A static Holstein distortion of the Hubbard model on the plaquette ladder at n = 1

Spin-½ electrons move on an infinite one-dimensional lattice with sites A, B, C, D, E, F, G and L in each cell. Each cell's bonds, with the far end's cell offset in brackets, are of three types:
  α (in plaquettes): A–B, C–D, E–F, G–L, with t = 1
  β (in plaquettes): A–C, B–D, E–G, F–L, with t = 1
  γ (between plaquettes): B–E, D–G, F–A(1), L–C(1), with t = 0.8
Each site has three bonds.

  H = −Σ_bonds t T_ij + Σ_sites (U/2) q_i²,

with T_ij = Σ_σ (c†_iσ c_jσ + h.c.) and q_i = n_i − 1. Here U = 4. There is n = 1 electron per site, and e is the ground-state energy per site. A static distortion adds u n_i to H on A, C, F and L, and subtracts it on B, D, E and G, at an elastic cost Ku² per site, with |u| ≤ 4. For which K does the minimum of Φ = e(u) + Ku² provably lie at u ≠ 0, and where?

Bounds on e, Φ and |u| are rounded outwards (lower ones down, upper ones up), and the limits on K down. Gaps come from the printed numbers.

Lower bounds come from Anderson's argument. In a symmetry-averaged state equivalent terms have equal means, so one cell of H − μ Σ q_i has the same mean as any cluster operator h with the same total coefficient for each type of term. That mean is at least the lowest level of h over all particle numbers, or the sum of these if several clusters share h. All sites are equivalent. At u ≠ 0 only the symmetries that keep the distortion count, so some types split. The coefficients are optimized on the sites A0 B0 D0 E0 (I) and E0 F0 L0 A1 (II), and then on B0 D0 E0 F0 G0 L0 A1 C1, there with T_ij and S_i·S_j allowed on further pairs (S_i the spin at i), in 6 s a point. Sites are named by position, so B1 is site B of cell 1. Upper bounds are from matrix-product states of bond dimension up to 56. The gap between the two is given relative to the energy 0.631 that the undistorted trial state gains over uncorrelated sites, filled at random so as to minimize just the on-site terms. At u = 0 these have energy 0.

At u = 0, with sites numbered from 1 as listed, the coefficients on four sites round to
  h on I = −1.93 T_12 − 1.93 T_23 − 1.54 T_24 + 0.27 q_1² + 7.25 q_2² + 0.27 q_3² − 0.06 q_4².
  h on II = −2.07 T_12 − 2.07 T_23 − 1.66 T_24 + 0.28 q_1² + 7.78 q_2² + 0.28 q_3² − 0.07 q_4².
With 0, 1, 2, … electrons the lowest levels are about 7.73, −0.71, −3.31, −3.487, −3.489, −3.487, −3.31, −0.71, 7.73 on I; 8.27, −0.79, −3.58, −3.756, −3.754, −3.756, −3.58, −0.79, 8.27 on II. The proved minima give e ≥ [−3.4893 − 3.7560]/8 ≥ −0.906.

At u = 2, the coefficients on four sites, at μ = 0, round to
  h on I = −2 T_12 − 2 T_23 − 1.6 T_24 + 0.46 q_1² + 5.7 q_2² + 1.21 q_3² + 0.63 q_4² + 0.53 q_1 − 5.78 q_2 − 1.12 q_3 − 0.57 q_4.
  h on II = −2 T_12 − 2 T_23 − 1.6 T_24 + 5.7 q_2² + 1.21 q_3² + 0.63 q_4² + 0.46 q_1² + 5.78 q_2 + 1.12 q_3 + 0.57 q_4 − 0.53 q_1.
The levels are about 14.94, 2.52, −2.75, −4.27, −4.991, −4.992, −4.71, −2.41, 1.06 on I; 1.06, −2.41, −4.71, −4.992, −4.991, −4.27, −2.75, 2.52, 14.94 on II. The proved minima give e ≥ [−4.9917 − 4.9917]/8 ≥ −1.248.

The table's other lower bounds, including all those on 8 sites, come from separate certificates that are not shown. Unless stated otherwise, what follows uses the better lower bound in each row.
u | lower bound, 4 sites | lower bound, 8 sites | upper bound | gap
0 | −0.906 | −0.686 | −0.631 | 8.7%
0.25 | −0.910 | −0.690 | – | –
0.5 | −0.923 | −0.702 | −0.643 | 9.4%
1 | −0.977 | −0.756 | −0.685 | 11%
1.5 | −1.082 | −0.857 | −0.775 | 13%
2 | −1.248 | −1.013 | −0.947 | 10%
2.5 | −1.456 | −1.225 | −1.157 | 11%
3 | −1.706 | −1.501 | −1.441 | 9.5%
4 | −2.361 | −2.263 | – | –

The lattice distorts if some trial state has Φ below the lower bound at u = 0:
  u = 0.5: −0.643 is too high
  u = 1: −0.685 is too high
  u = 1.5: (−0.686 + 0.775)/1.5² proves it for K < 0.039
  u = 2: (−0.686 + 0.947)/2² proves it for K < 0.065
  u = 2.5: (−0.686 + 1.157)/2.5² proves it for K < 0.075
  u = 3: (−0.686 + 1.441)/3² proves it for K < 0.083
So u ≠ 0 for every K < 0.083. The bound from four sites would reach K < 0.059. If the trial energy at u = 0 were exact, the limit would be 0.090.

A symmetry reverses u, and e is concave in u since H is linear in it. So between grid points e lies above the chords of the lower bounds. At K = 0.067 the best trial state has Φ ≤ −1.441 + 0.067 × 3² ≤ −0.838.
range of u | slope of the chord | Φ is at least | verdict
0 to 0.25 | −0.016 | −0.687 | excluded
0.25 to 0.5 | −0.048 | −0.687 | excluded
0.5 to 1 | −0.108 | −0.692 | excluded
1 to 1.5 | −0.202 | −0.707 | excluded
1.5 to 2 | −0.312 | −0.745 | excluded
2 to 2.5 | −0.424 | −0.807 | excluded
2.5 to 3 | −0.552 | −0.898 | possible
3 to 4 | −0.762 | −1.191 | possible
Solving for the crossings, and rounding outwards, leaves 2.65 ≤ |u| ≤ 4.

At K = 0.046, u = 3 gives Φ ≤ −1.027, which leaves 2.78 ≤ |u| ≤ 4. At K = 0.1, u = 0 gives Φ ≤ −0.631, which leaves |u| ≤ 1.68 or 3.21 ≤ |u| ≤ 4. At K = 0.4, u = 0 gives Φ ≤ −0.631, which leaves |u| ≤ 0.41.